Quadrupole sum rules for the m = 1 state of planar hydrogen with flux 1/4, and the bounds that they give

In atomic units and the continuum, H = −½∇² − 1/r in the plane, with an Aharonov–Bohm flux at the origin that shifts each angular momentum m to m + 1/4 (with solutions regular there), and ψ is its nodeless state with m = 1, of energy E = −8/49. The operator W = (x + iy)² raises its angular momentum by 2. Let w be the weights of the normalized Wψ on the levels of H, continuum included, and ω their energies above E, in units of 2|E|. From the sums t_k = Σw/ωᵏ, bound this channel's mean excitation energy I, defined by t₋₁ ln I = Σwω ln ω; and J = Σwω/(ω² + ν²), this channel's part of the response at the imaginary frequency iν with ν = 1. Bounds are rounded outwards. Widths are taken from the printed bounds; other table entries, intermediate steps and diagnostics use unrounded values.

With s = 4r/7, the reduced radial function of Wψ is g = s^(15/4) e⁻ˢ, with the moments ⟨s⁻²⟩ = 16/195, ⟨s⁻¹⟩ = 4/15, ⟨s⟩ = 17/4, ⟨s²⟩ = 323/16 and ⟨s³⟩ = 6783/64. In its channel, K = (H − E)/(2|E|) acts as K sʲg = [(j + 2)sʲ⁻¹ − ½j(j + 13/2)sʲ⁻²]g. Its lowest levels are ω₁ = ½(1 − (7/15)²) = 88/225 and ω₂ = ½(1 − (7/19)²) = 156/361, and the continuum starts at ½. Since Kg = 2g/s, t₋₁ = 8/15 and t₋₂ = 64/195.

Inverse powers stay polynomial (Dalgarno–Lewis). Matching from the top power down gives K⁻¹g = (5/8 + s/3)g, K⁻²g = (5/6 + 4s/9 + s²/12)g and K⁻³g = (13147/9216 + 13147s/17280 + 491s²/2880 + s³/60)g. So t₁ = 5/8 + 17/12 = 49/24, t₂ = ‖K⁻¹g‖²/‖g‖² = 25/64 + 85/48 + 323/144 = 2537/576, and likewise t₃ = 136417/13824, t₄ = 7536881/331776 and t₅ = 2124289121/39813120. All sums to t₁₈ take 35 ms in exact arithmetic. They are moments in u = 1/ω, which lies between 0 and 225/88. Gauss's rule with k free nodes matches 2k moments, and Radau's, with one more node fixed, matches 2k + 1. If a function's next derivative keeps one sign, so does the error of either.

For I, −ln u has positive even derivatives, so Gauss's rule for the weights wω is too low. Those of −u ln u are negative, so the rule for wω² is too high. One node each gives t₋₁/t₀ = 8/15 ≤ I ≤ t₋₂/t₋₁ = 8/13. Two nodes are the roots of 85/32 − 83u/24 + u² and of 65/32 − 25u/8 + u². They put 0.1994 at 1.151 and 0.3340 at 2.307 in the first case, and 0.1481 at 0.9221 and 0.1801 at 2.203 in the second.
k | last sum used | lower | upper | width/I
1 | t₀ | 0.533 | 0.616 | 15%
2 | t₂ | 0.5620 | 0.5674 | 0.96%
3 | t₄ | 0.56472 | 0.56558 | 0.15%
4 | t₆ | 0.56516 | 0.56537 | 0.037%
5 | t₈ | 0.565266 | 0.565327 | 0.011%
6 | t₁₀ | 0.565295 | 0.565317 | 0.0039%
The closed-form spectrum gives I = 0.565312 to six digits (uncertified).

J is the integral of v/(1 + v) over v = u², with weights wω whose moments are t₋₁, t₁, t₃, …; these rules are its Padé approximants. The mean is t₁/t₋₁ = 245/64, and the function is concave, so J ≤ (49/24)/(1 + 245/64) = 392/927 ≈ 0.4229. The odd derivatives are positive, so a node at v = 0 gives a lower bound, with no use of the gap. The other node is t₃/t₁ = 136417/28224, so J ≥ (49/24)/(1 + 136417/28224) = 57624/164641 ≈ 0.3499. This holds although the power series in ν diverges beyond ω₁ = 88/225.
k | last sum used | Radau | Gauss | width/J
1 | t₃ | 0.349 | 0.423 | 19%
2 | t₇ | 0.387 | 0.401 | 3.5%
3 | t₁₁ | 0.3935 | 0.3960 | 0.63%
4 | t₁₅ | 0.39447 | 0.39492 | 0.11%
The closed-form spectrum gives J = 0.394673 to six digits (uncertified).